Testing ten moments of four fermion modes

The c are fermion operators, and n = c†c. Does any state have these means?
  (a) ⟨n₁n₂⟩ = 0.1, ⟨n₁n₃⟩ = 0.1, ⟨n₂n₃⟩ = 0.5, ⟨n₂n₄⟩ = 0.4, ⟨n₁c†₂c₃⟩ = 0.1, ⟨n₂c†₁c₃⟩ = −0.2, ⟨n₂c†₁c₄⟩ = 0.2, ⟨n₂c†₃c₄⟩ = −0.4, ⟨n₃c†₁c₂⟩ = 0, ⟨c†₁c†₃c₄c₂⟩ = 0
  (b) ⟨n₁n₂⟩ = 0.4, ⟨n₁n₃⟩ = 0.4, ⟨n₂n₃⟩ = 0.1, ⟨n₂n₄⟩ = 0.1, ⟨n₁c†₂c₃⟩ = 0.4, ⟨n₂c†₁c₃⟩ = 0.2, ⟨n₂c†₁c₄⟩ = −0.2, ⟨n₂c†₃c₄⟩ = −0.1, ⟨n₃c†₁c₂⟩ = −0.1, ⟨c†₁c†₃c₄c₂⟩ = 0.2
  (c) ⟨n₁n₂⟩ = 0.16, ⟨n₁n₃⟩ = 0.56, ⟨n₂n₃⟩ = 0.2, ⟨n₂n₄⟩ = 0.16, ⟨n₁c†₂c₃⟩ = 0.24, ⟨n₂c†₁c₃⟩ = 0, ⟨n₂c†₁c₄⟩ = −0.16, ⟨n₂c†₃c₄⟩ = −0.1, ⟨n₃c†₁c₂⟩ = 0, ⟨c†₁c†₃c₄c₂⟩ = 0.24
  (d) ⟨n₁n₂⟩ = 0.36, ⟨n₁n₃⟩ = 0.04, ⟨n₂n₃⟩ = 0.16, ⟨n₂n₄⟩ = 0.04, ⟨n₁c†₂c₃⟩ = 0.12, ⟨n₂c†₁c₃⟩ = −0.24, ⟨n₂c†₁c₄⟩ = −0.12, ⟨n₂c†₃c₄⟩ = 0.08, ⟨n₃c†₁c₂⟩ = 0.08, ⟨c†₁c†₃c₄c₂⟩ = 0.04

(a) For A = x₁·c₂c₁ + x₂·c₃c₁ + x₃·c₃c₂ + x₄·c₄c₂ with real x, every state has ⟨A†A⟩ = xᵀMx ≥ 0 (the D condition). Here Mᵢⱼ is the real part of ⟨Oᵢ†Oⱼ⟩, for the operators O in A. The given means are real, so the adjoint of each operator has the same mean:
  M₁₁ = ⟨n₁n₂⟩; M₁₂ = ⟨n₁c†₂c₃⟩; M₁₃ = −⟨n₂c†₁c₃⟩; M₁₄ = −⟨n₂c†₁c₄⟩
  M₂₂ = ⟨n₁n₃⟩; M₂₃ = ⟨n₃c†₁c₂⟩; M₂₄ = ⟨c†₁c†₃c₄c₂⟩
  M₃₃ = ⟨n₂n₃⟩; M₃₄ = ⟨n₂c†₃c₄⟩
  M₄₄ = ⟨n₂n₄⟩
With the given numbers, M = [[0.1, 0.1, 0.2, −0.2], [0.1, 0.1, 0, 0], [0.2, 0, 0.5, −0.4], [−0.2, 0, −0.4, 0.4]]. No principal 2 × 2 minor is negative. Completing squares,
  10xᵀMx = (x₁ + x₂)² + (−x₁ − 2x₃ + 2x₄)² + x₃² − x₁².

The squared forms are independent, so a negative coefficient makes xᵀMx negative for some x, and no state has these means. For example, A = 2c₂c₁ − c₃c₁ + c₄c₂ demands 4⟨n₁n₂⟩ + ⟨n₁n₃⟩ + ⟨n₂n₄⟩ − 4⟨n₁c†₂c₃⟩ − 4⟨n₂c†₁c₄⟩ − 2⟨c†₁c†₃c₄c₂⟩ ≥ 0, but 4·0.1 + 0.1 + 0.4 − 4·0.1 − 4·0.2 = −0.3.

(b) With the given numbers, M = [[0.4, 0.4, −0.2, 0.2], [0.4, 0.4, −0.1, 0.2], [−0.2, −0.1, 0.1, −0.1], [0.2, 0.2, −0.1, 0.1]]. Completing squares,
  10xᵀMx = (−2x₁ − x₂ + x₃ − x₄)² + (1/3)(2x₁ + 3x₂ + x₄)² − (1/3)(2x₁ + x₄)².

No state has these means: A = c₂c₁ − c₃c₁ + c₃c₂ demands ⟨n₁n₂⟩ + ⟨n₁n₃⟩ + ⟨n₂n₃⟩ − 2⟨n₁c†₂c₃⟩ − 2⟨n₂c†₁c₃⟩ − 2⟨n₃c†₁c₂⟩ ≥ 0, but 0.4 + 0.4 + 0.1 − 2·0.4 − 2·0.2 − 2·(−0.1) = −0.1.

(c) With the given numbers, M = [[0.16, 0.24, 0, 0.16], [0.24, 0.56, 0, 0.24], [0, 0, 0.2, −0.1], [0.16, 0.24, −0.1, 0.16]]. Completing squares,
  50xᵀMx = (5/2)(2x₃ − x₄)² + 2(2x₁ + 3x₂ + 2x₄)² + 10x₂² − (5/2)x₄².

No state has these means: A = c₂c₁ − c₃c₂ − 2c₄c₂ demands ⟨n₁n₂⟩ + ⟨n₂n₃⟩ + 4⟨n₂n₄⟩ + 2⟨n₂c†₁c₃⟩ + 4⟨n₂c†₁c₄⟩ + 4⟨n₂c†₃c₄⟩ ≥ 0, but 0.16 + 0.2 + 4·0.16 + 4·(−0.16) + 4·(−0.1) = −0.04.

(d) With the given numbers, M = [[0.36, 0.12, 0.24, 0.12], [0.12, 0.04, 0.08, 0.04], [0.24, 0.08, 0.16, 0.08], [0.12, 0.04, 0.08, 0.04]]. Completing squares,
  25xᵀMx = (3x₁ + x₂ + 2x₃ + x₄)².

No square has a negative coefficient, which proves nothing by itself. But the means are those of 3|1100⟩ + |1010⟩ + |1001⟩ + 2|0110⟩ + |0101⟩ + 3|0011⟩ (created in the order of the modes), of squared norm 25.